Two-electron density-matrix bounds for HOCHS, (6e, 6o)

The model geometry is planar Cs, with these bond lengths in Å: C–S 1.62; C–O 1.32; C–H1 1.09; O–H2 0.97. Angles: S–C–O 126°, H1–C–O 110°, H2–O–C 108°. Dihedral: S–C–O–H2 0°. H is the Coulomb Hamiltonian of 6 electrons in the 6 natural orbitals of a ¹A′ CASSCF/cc-pVDZ solution, with 13 inner orbitals (11 a′, 2 a″) kept full. This finite model is defined by its integrals in double precision, and its lower bounds say nothing about the continuum.

Orbitals (Cs labels; main atomic weights):
1 (a′): σ(O–H2); O 2p 61%, H2 1s 28%
2 (a′): σ(C–S); S 3p 51%, C 2p 28%
3 (a″): π(C–S); S 3p 66%, C 2p 32%
4 (a″): π*(C–S, C–O); C 2p 57%, S 3p 33%
5 (a′): σ*(C–S); S 3p 44%, C 2p 21%, C 2s 20%
6 (a′): σ*(O–H2); H2 1s 60%, O 2p 22%

The determinant Φ with occupations |222000⟩ lies at −511.4161 hartree. E is H's lowest singlet eigenvalue, in millihartree (mEh) from there, and −E will be called the correlation energy. How closely does each positivity condition bound E, and what does it forbid?

Energy bounds are rounded outwards (lower ones down, upper ones up). The gaps and percentages that follow come from the printed numbers, and are rounded down where marked ≥.

⟨H⟩ is linear in the one- and two-electron density matrices (the moments), so its minimum under conditions that every state obeys is a lower bound, here certified in interval arithmetic. The minimizing moments are called the optimum. With annihilators a, occupations n = a†a and their total N, ⟨B†B⟩ ≥ 0 for any linear combination B of monomials aa (D), a†a† (Q) or a†a (G). For aaa (T1) or a†aa (T2), the three-electron terms cancel in ⟨B†B + BB†⟩ ≥ 0. The moments are spin-invariant, and obey the sum rules ⟨X(N − 6)⟩ = ⟨XS_z⟩ = 0 for X = 1 or a†a. So the 6 electrons form 6 singlet and 9 triplet pairs, as do the 6 holes. The 204 distinct moments fill blocks of these sizes.
operators | A′ | A″
D, Q, spin 0 | 13 | 8
D, Q, spin 1 | 7 | 8
G, spin 0 | 20 | 16
G, spin 1 | 20 | 16
T1, spin 1/2 | 36 | 34
T1, spin 3/2 | 8 | 12
T2, spin 1/2 | 112 | 104
T2, spin 3/2 | 44 | 46

H couples Φ by V = 116 mEh to a function with occupations |220200⟩ that lies Δ = 612 above it, so those two alone reach about Δ/2 − √(V² + Δ²/4) = −21. Full CI (95 ¹A′ functions) gives a state Ψ with the leading weights |222000⟩ 0.947, |220200⟩ 0.023, |211110⟩ 0.013, |022002⟩ 0.0084, |202020⟩ 0.0049, |202200⟩ 0.00095 and occupations 1.981, 1.973, 1.938, 0.063, 0.026, 0.020. Ψ proves E ≤ −72.5516 and is numerically exact, so a lower bound's gap to that is its own slack. Among cheaper upper bounds, CISD (31 functions) gives −69.5, CISDT (64 functions) gives −70.1 and CISDTQ (89 functions) gives −72.517.

In the ladder, Pauli caps each spin orbital at one electron. An eigenvalue is the least value of a condition's mean square over B with coefficients of norm 1, and the last column has those below −10⁻⁵ of the next two conditions, at each optimum.
conditions | E ≥ | gap | gap over −E | seconds | eigenvalues
D | −2505 | 2432.4484 | 3353% | 0.02 | Q −2.0, G −6.0
D+Pauli | −1255 | 1182.4484 | 1630% | 0.02 | Q −1.0, G −3.5
DQ | −225.2 | 152.6484 | 210% | 0.03 | G −0.60, T1 −0.17
DG | −76.11 | 3.5584 | 4.9% | 0.05 | Q −0.017, T1 −0.017
DQG | −74.358 | 1.8064 | 2.5% | 0.07 | T1 −0.0069, T2 −0.012
DQG+T1 | −73.265 | 0.7134 | 0.98% | 0.1 | T2 −0.0018
DQG+T2 | −72.6175 | 0.0659 | 0.091% | 0.4 | –
DQG+T1+T2 | −72.6173 | 0.0657 | 0.091% | 0.6 | –

D alone lets orbital 1 [σ(O–H2)] hold 2.98 electrons, and Pauli closes 51% of the D gap.

The D+Pauli optimum violates Q, for example on orbital 1 [σ(O–H2)]. For B = a†₁↑a†₁↓, B†B = (1−n₁↑)(1−n₁↓) = 1 − n₁↑ − n₁↓ + n₁↑n₁↓ has the mean 0.009 in Ψ, but −0.755 in that optimum. In all, Q closes 87% of the D+Pauli gap. Imposing this inequality alone gives E ≥ −1015, or 23% of the gain from Q.

The DQ optimum violates G, for example on orbitals 2 [σ(C–S)], 3 [π(C–S)], 4 [π*(C–S, C–O)] and 5 [σ*(C–S)]. Take B₁ = a†₄↑a₃↑, B₂ = a†₃↓a₄↓ and B₃ = a†₂↑a₅↑.
rounded mean of | Ψ | DQ
B₁†B₁ = n₃↑(1−n₄↑) = n₃↑ − n₃↑n₄↑ | 0.968 | 0.929
B₂†B₂ = (1−n₃↓)n₄↓ = n₄↓ − n₃↓n₄↓ | 0.030 | 0.071
B₃†B₃ = (1−n₂↑)n₅↑ = n₅↑ − n₂↑n₅↑ | 0.012 | 0.068
B₁†B₂ = a†₃↑a₄↑a†₃↓a₄↓ = a†₃↑a†₃↓a₄↓a₄↑ | −0.149 | −0.265
B₁†B₃ = a†₃↑a₄↑a†₂↑a₅↑ = −a†₂↑a†₃↑a₅↑a₄↑ | 0.046 | 0.248
B₂†B₃ = a†₄↓a₃↓a†₂↑a₅↑ = −a†₂↑a†₄↓a₅↑a₃↓ | −0.010 | 0.000
For B = B₁ + 2B₂ − 2B₃, the last column gives ⟨B†B⟩ = 0.929 + 4×0.071 + 4×0.068 − 4×0.265 − 4×0.248 − 8×0.000 = −0.567, against 0.436 in Ψ. In all, G closes 99% of the DQ gap. Imposing this 3×3 block alone gives E ≥ −201.4, or 16% of the gain from G. All of G on these 4 orbitals gives E ≥ −119.3, or 70% of that gain.

The DG optimum violates Q, for example on orbitals 1 [σ(O–H2)], 3 [π(C–S)] and 4 [π*(C–S, C–O)]. Take B₁ = a†₁↑a†₁↓ and B₂ = a†₃↑a†₄↓.
rounded mean of | Ψ | DG
B₁†B₁ = (1−n₁↑)(1−n₁↓) = 1 − n₁↑ − n₁↓ + n₁↑n₁↓ | 0.0089 | 0.0089
B₂†B₂ = (1−n₃↑)(1−n₄↓) = 1 − n₃↑ − n₄↓ + n₃↑n₄↓ | 0.0069 | 0.0053
B₁†B₂ = a₁↓a₁↑a†₃↑a†₄↓ = a†₃↑a†₄↓a₁↓a₁↑ | 0.0000 | 0.0110
In the last column the cross term's size exceeds the Cauchy–Schwarz limit √(0.0089×0.0053) = 0.0069. For B = B₁ − B₂, ⟨B†B⟩ = 0.0089 + 0.0053 − 2×0.0110 = −0.0078, against 0.0158 in Ψ. In all, Q closes 49% of the DG gap. Imposing this 2×2 block alone gains next to nothing. All of Q on these 3 orbitals gives E ≥ −76.09, or 1.1% of the gain from Q.

The DQG optimum violates T1, for example on orbitals 3 [π(C–S)], 4 [π*(C–S, C–O)] and 6 [σ*(O–H2)]. Take B₁ = a₆↑a₄↓a₄↑ and B₂ = a₆↑a₃↓a₃↑ (braces are anticommutators).
rounded mean of | Ψ | DQG
{B₁†, B₁} = n₄↑n₄↓n₆↑ + (1−n₄↑)(1−n₄↓)(1−n₆↑) = 1 − n₄↑ − n₄↓ − n₆↑ + n₄↑n₄↓ + n₄↑n₆↑ + n₄↓n₆↑ | 0.953 | 0.970
{B₂†, B₂} = n₃↑n₃↓n₆↑ + (1−n₃↑)(1−n₃↓)(1−n₆↑) | 0.033 | 0.019
{B₁†, B₂} = [n₆↑ + (1−n₆↑)]a†₄↑a†₄↓a₃↓a₃↑ = a†₄↑a†₄↓a₃↓a₃↑ | −0.149 | −0.149
In the last column the cross term's size exceeds the Cauchy–Schwarz limit √(0.970×0.019) = 0.136. For B = B₁ + 6B₂, ⟨B†B + BB†⟩ = 0.970 + 36×0.019 − 12×0.149 = −0.134, against 0.353 in Ψ. In all, T1 closes 61% of the DQG gap. Imposing this 2×2 block alone gives E ≥ −74.342, or 1.5% of the gain from T1. All of T1 on these 3 orbitals gives E ≥ −74.336, or 2.0% of that gain.

The DQG optimum violates T2, for example on orbitals 3 [π(C–S)], 4 [π*(C–S, C–O)] and 6 [σ*(O–H2)]. Take B₁ = a†₃↓a₆↑a₄↑ and B₂ = a†₄↓a₆↑a₃↑.
rounded mean of | Ψ | DQG
{B₁†, B₁} = (1−n₃↓)n₄↑n₆↑ + n₃↓(1−n₄↑)(1−n₆↑) = n₃↓ − n₃↓n₄↑ − n₃↓n₆↑ + n₄↑n₆↑ | 0.953 | 0.969
{B₂†, B₂} = n₃↑(1−n₄↓)n₆↑ + (1−n₃↑)n₄↓(1−n₆↑) | 0.033 | 0.018
{B₁†, B₂} = −[n₆↑ + (1−n₆↑)]a†₄↑a†₄↓a₃↓a₃↑ = −a†₄↑a†₄↓a₃↓a₃↑ | 0.149 | 0.149
In the last column the cross term's size exceeds the Cauchy–Schwarz limit √(0.969×0.018) = 0.132. For B = B₁ − 6B₂, ⟨B†B + BB†⟩ = 0.969 + 36×0.018 − 12×0.149 = −0.171, against 0.353 in Ψ. In all, T2 closes 96% of the DQG gap. Imposing this 2×2 block alone gives E ≥ −74.338, or 1.1% of the gain from T2. All of T2 on these 3 orbitals gives E ≥ −74.325, or 1.9% of that gain.

T2 closes 91% of the DQG+T1 gap. Its eigenvalue −0.0018 at that optimum belongs to B = 0.55 n₆↑a₁↑ + 0.50 n₆↓a₁↑ − 0.35 n₁↓a₁↑ + 0.25 a†₃↑a₄↑a₁↑ + 0.25 a†₃↓a₄↓a₁↑ + …

The optima's moments, here and above, are uncertified. In this selection, n with no arrow counts both spins, and S is an orbital's spin.
rounded mean of | Ψ | DQG+T1+T2 | DQG+T1 | DQG | DQ
n₁ | 1.981 | 1.981 | 1.980 | 1.980 | 1.942
n₂ | 1.973 | 1.972 | 1.971 | 1.971 | 1.865
n₃ | 1.938 | 1.939 | 1.937 | 1.936 | 1.858
n₄ | 0.063 | 0.062 | 0.064 | 0.065 | 0.142
n₅ | 0.026 | 0.027 | 0.027 | 0.029 | 0.137
n₆ | 0.020 | 0.020 | 0.020 | 0.020 | 0.056
a†₄↑a†₄↓a₃↓a₃↑ | −0.149 | −0.149 | −0.151 | −0.149 | −0.265
a†₆↑a†₆↓a₁↓a₁↑ | −0.093 | −0.093 | −0.093 | −0.094 | −0.151
a†₅↑a†₅↓a₂↓a₂↑ | −0.072 | −0.073 | −0.074 | −0.074 | −0.235
S₃·S₄ | −0.009 | −0.009 | −0.010 | −0.008 | −0.006
S₂·S₅ | −0.009 | −0.009 | −0.010 | −0.010 | 0.000

So −72.6173 ≤ E ≤ −72.5516. CISD provably holds at least 69.5/74.358 ≥ 93.4% of the correlation energy by DQG, and 69.5/72.6173 ≥ 95.7% by DQG+T1+T2.